A strict-correlation bound on the ground state of four electrons hopping on 12 sites of a square lattice

A finite lattice model has four spin-polarized electrons, at most one per site. The sites are A (2,0), B (3,0), C (2,1), D (3,1), E (0,2), F (1,2), G (2,2), H (3,2), J (0,3), K (1,3), L (2,3), M (3,3):

      A B
      C D
  E F G H
  J K L M

The softened Coulomb pair energy 120/√(r² + 2) is rounded to w = 69, 60, 49, 45, 38, 36, 35, 31, 27 at squared distances r² = 1, 2, 4, 5, 8, 9, 10, 13, 18. An attraction −w to K (−100 on the site itself) gives the rounded site energies v = A −35, B −31, C −45, D −38, E −60, F −69, G −60, H −45, J −69, K −100, L −69, M −49. With n_i counting the particles on site i, the Hamiltonian is Ĥ = T + Σ v_i n_i + W, where W is the total repulsion and T hops with amplitude −t = −15 along the bonds AB, AC, BD, CD, CG, DH, EF, EJ, FG, FK, GH, GL, HM, JK, KL, LM. E₀ is its lowest eigenvalue.

Bounds are rounded outwards (lower ones down, upper ones up). Gaps come from the printed numbers.

The pair energies are
   B  C  D  E  F  G  H  J  K  L  M
A 69 69 60 38 45 49 45 31 35 36 35
B    60 69 31 38 45 49 27 31 35 36
C       69 45 60 69 60 38 45 49 45
D          35 45 60 69 31 38 45 49
E             69 49 36 69 60 45 35
F                69 49 60 69 60 45
G                   69 45 60 69 60
H                      35 45 60 69
J                         69 49 36
K                            69 49
L                               69

Upper bounds. Without hopping, the best configuration (list of occupied sites) is BJKM, with repulsion 27 + 31 + 36 + 69 + 36 + 49 = 248 and site energy −249, so E₀ ≤ −1. A trial vector from diagonalizing 495 states gives E₀ ≤ −70.18, with ⟨n⟩ = A 0.33, B 0.44, C 0.10, D 0.16, E 0.54, F 0.08, G 0.12, H 0.26, J 0.44, K 0.85, L 0.24, M 0.43 (rounding makes them total 3.99). Gaps are relative to the 69.18 that hopping gains.

Lower bounds. For any potential u, Ĥ = (T + Σ (v_i + u_i) n_i) + (W − Σ u_i n_i). The first part describes free fermions, and is at least the sum of its lowest filled levels, which are rounded down here. The second is classical, and is at least its minimum over the 495 configurations.
1. Take u = 0. The filled levels sum to −118.40 − 89.93 − 81.28 − 70.27 = −359.88. The classical minimum is 234, at ABJM (tied with BEJM). So E₀ ≥ −125.88 (gap 81%).
2. Take u = −v, which leaves bare hopping. The filled levels sum to −43.04 − 32.04 − 22.36 − 11.10 = −108.54. The classical minimum is 248 − 249 = −1, at BJKM. So E₀ ≥ −109.54 (gap 57%).
3. Take the mean field of the trial occupations, Σ_{j≠i} w_ij ⟨n_j⟩, rounded and shifted: u = (16, 0, 59, 43, 24, 82, 76, 43, 33, 21, 62, 21). The filled levels sum to −89.46 − 49.41 − 48.18 − 41.74 = −228.79. The classical minimum is 290 − 220 = 70, at DFJL. So E₀ ≥ −158.79 (gap 128%).
4. Maximize over u, which is Kohn–Sham theory with the strictly correlated functional, and round: u = (9, 0, 37, 23, 23, 47, 50, 24, 24, 50, 43, 16). The filled levels sum to −75.25 − 58.94 − 51.62 − 44.33 = −230.14. The classical minimum is 252 − 99 = 153, at ADJL (tied with 10 others). So E₀ ≥ −77.14 (gap 10%).

Before u is rounded, mixtures of the free ground states and of the classical minima share one density, A 0.30, B 0.41, C 0.12, D 0.19, E 0.55, F 0.11, G 0.14, H 0.28, J 0.45, K 0.77, L 0.29, M 0.40 (uncertified; rounding makes them total 4.01). The determinant of the filled levels is itself a trial state, with energy at most −68.2. The gap of 6.96 has two sources: the trial vector lies 1.25 above step 4's sum of levels and 5.71 above its classical minimum. Eight of the vector's likeliest configurations are
configuration | repulsion W | Σu | W − Σu above its minimum | probability
BEKM | 31 + 31 + 36 + 60 + 35 + 49 = 242 | 89 | 0 | 0.083
BJKM | 27 + 31 + 36 + 69 + 36 + 49 = 248 | 90 | 5 | 0.060
AEKM | 38 + 35 + 35 + 60 + 35 + 49 = 252 | 98 | 1 | 0.058
BEHK | 31 + 49 + 31 + 36 + 60 + 45 = 252 | 97 | 2 | 0.047
AJKM | 31 + 35 + 35 + 69 + 36 + 49 = 255 | 99 | 3 | 0.047
BHJK | 49 + 27 + 31 + 35 + 45 + 69 = 256 | 98 | 5 | 0.040
AEHK | 38 + 45 + 35 + 36 + 60 + 45 = 259 | 106 | 0 | 0.037
BEKL | 31 + 31 + 35 + 60 + 45 + 69 = 271 | 116 | 2 | 0.036

Changing the hopping, with u optimized anew and each gap relative to that hopping's gain:
t | E₀ ≥, with u = 0 | E₀ ≥, best u | E₀ ≤ | gap
1 | −73.5 | −1.990 | −1.889 | 11%
5 | −82.6 | −17.40 | −15.11 | 16%
15 | −125.9 | −77.14 | −70.18 | 10%
50 | −363.4 | −317.25 | −305.87 | 3.7%
100 | −720.1 | −673.66 | −661.02 | 1.9%